Bound states of a waveguide link with two leads

· ← A · B ·
· · C · D E
← F G H I ·
· J · K · ·
· L · · · ·

A to L are unit squares. Each arrow continues its row or column to infinity. With hard walls, bound the eigenvalues λₙ of −∇² below the continuum.

Bounds are rounded outwards (lower ones down, upper ones up). Gaps and binding energies come from the printed numbers.

The leads are 1 wide, so the continuum's edge is π² = 9.869604. Hersch's method gives each shared border its own number p, and adds p∫ψ² over that border to the energy on one side and −p∫ψ² on the other, which changes nothing in total. Each piece then separates into intervals with these Robin coefficients at their ends (∞ at walls), and λ₁ is at least the lowest piece's level. The table gives each interval's two coefficients and its ground state, with rounded constants and coordinates measured within the piece, and adds up the exact levels, each rounded down.

piece | x ends: ground state | y ends: ground state | level ≥
A | (2.06, ∞): sin(2.30(1−x)) | (−0.9, ∞): sin(0.542(1−y)) | 5.29 + 0.29 = 5.58
B | (∞, ∞): sin(πx) | (−2.1, ∞): sinh(2.03(1−y)) | 9.86 − 4.12 = 5.74
C | (∞, ∞): sin(πx) | (−2, 0.9): cosh(2.03(1−y) + 0.48) | 9.86 − 4.11 = 5.75
D | (∞, 2.1): sin(2.31x) | (−0.5, 2.1): sin(0.596(1−y) + 0.28) | 5.33 + 0.35 = 5.68
E | (−2.1, ∞): sinh(2.03(1−x)) | (∞, ∞): sin(πy) | −4.12 + 9.86 = 5.74
F | (2.06, −0.5): sin(0.588x + 0.28) | (2, ∞): sin(2.29(1−y)) | 0.34 + 5.23 = 5.57
G | (0.5, −0.1): cos(0.555x − 0.73) | (∞, 2): sin(2.29y) | 0.30 + 5.23 = 5.53
H | (0.1, 0.1): cos(0.444x − 0.22) | (2.1, ∞): sin(2.31(1−y)) | 0.19 + 5.33 = 5.52
I | (−0.1, ∞): sin(1.50(1−x)) | (∞, 0.5): sin(1.84y) | 2.26 + 3.37 = 5.63
J | (∞, ∞): sin(πx) | (2.1, −2): sinh(2.00y + 1.8) | 9.86 − 4.00 = 5.86
K | (∞, ∞): sin(πx) | (∞, −2.1): sinh(2.03y) | 9.86 − 4.12 = 5.74
L | (∞, ∞): sin(πx) | (∞, −2.1): sinh(2.03y) | 9.86 − 4.12 = 5.74

The leads at A and F, with p = −2.06, have π² − 2.06² ≥ 5.62. So λ₁ ≥ 5.52.

Cutting off a lead 1.5 widths down with a Robin wall of coefficient κ leaves a tail that costs at least its threshold minus κ². So λₙ is at least the smaller of that and the cut region's n-th level, which finite elements bound by Lehmann–Goerisch. The same functions, with tails that decay at the rate κ, give upper bounds. Binding is the edge minus the upper bound.

n | κ | lower | upper | binding/edge | gap/binding
1 | 1.735 | 6.85466 | 6.85524 | 30.5% | 0.019%
2 | 1.501 | 7.61468 | 7.61520 | 22.8% | 0.023%
3 | 1.186 | 8.46062 | 8.46125 | 14.3% | 0.045%
4 | 0.8245 | 9.18914 | 9.18952 | 6.89% | 0.056%

Neumann cuts at the arrows' tails leave level 5 at or above 10.01, so exactly four levels lie below the edge. The maps give the trial probabilities in percent (uncertified), with the sign of ψ, or ± where both signs matter.

n = 1, with 1% in the leads:
 · <1  · <1  ·
 ·  6  ·  4  1
16 32 26  7  ·
 3  ·  4  ·  ·
<1  ·  ·  ·  ·

n = 2, with 3% in the leads:
  ·  <1   ·  +3   ·
  ·  −2   · +32  +6
−18  −7  +7 +17   ·
 −4   ·  +1   ·   ·
 <1   ·   ·   ·   ·

n = 3, with 6% in the leads:
  ·  <1   ·  +4   ·
  ·  −1   · +23  +6
+21  ±5 −20  ±2   ·
 +7   ·  −5   ·   ·
 <1   ·   ·   ·   ·

n = 4, with 26% in the leads:
  · +40   ·  +1   ·
  · +18   ·  +2  +1
 −2  +2  −5  −1   ·
 −1   ·  −1   ·   ·
 <1   ·   ·   ·   ·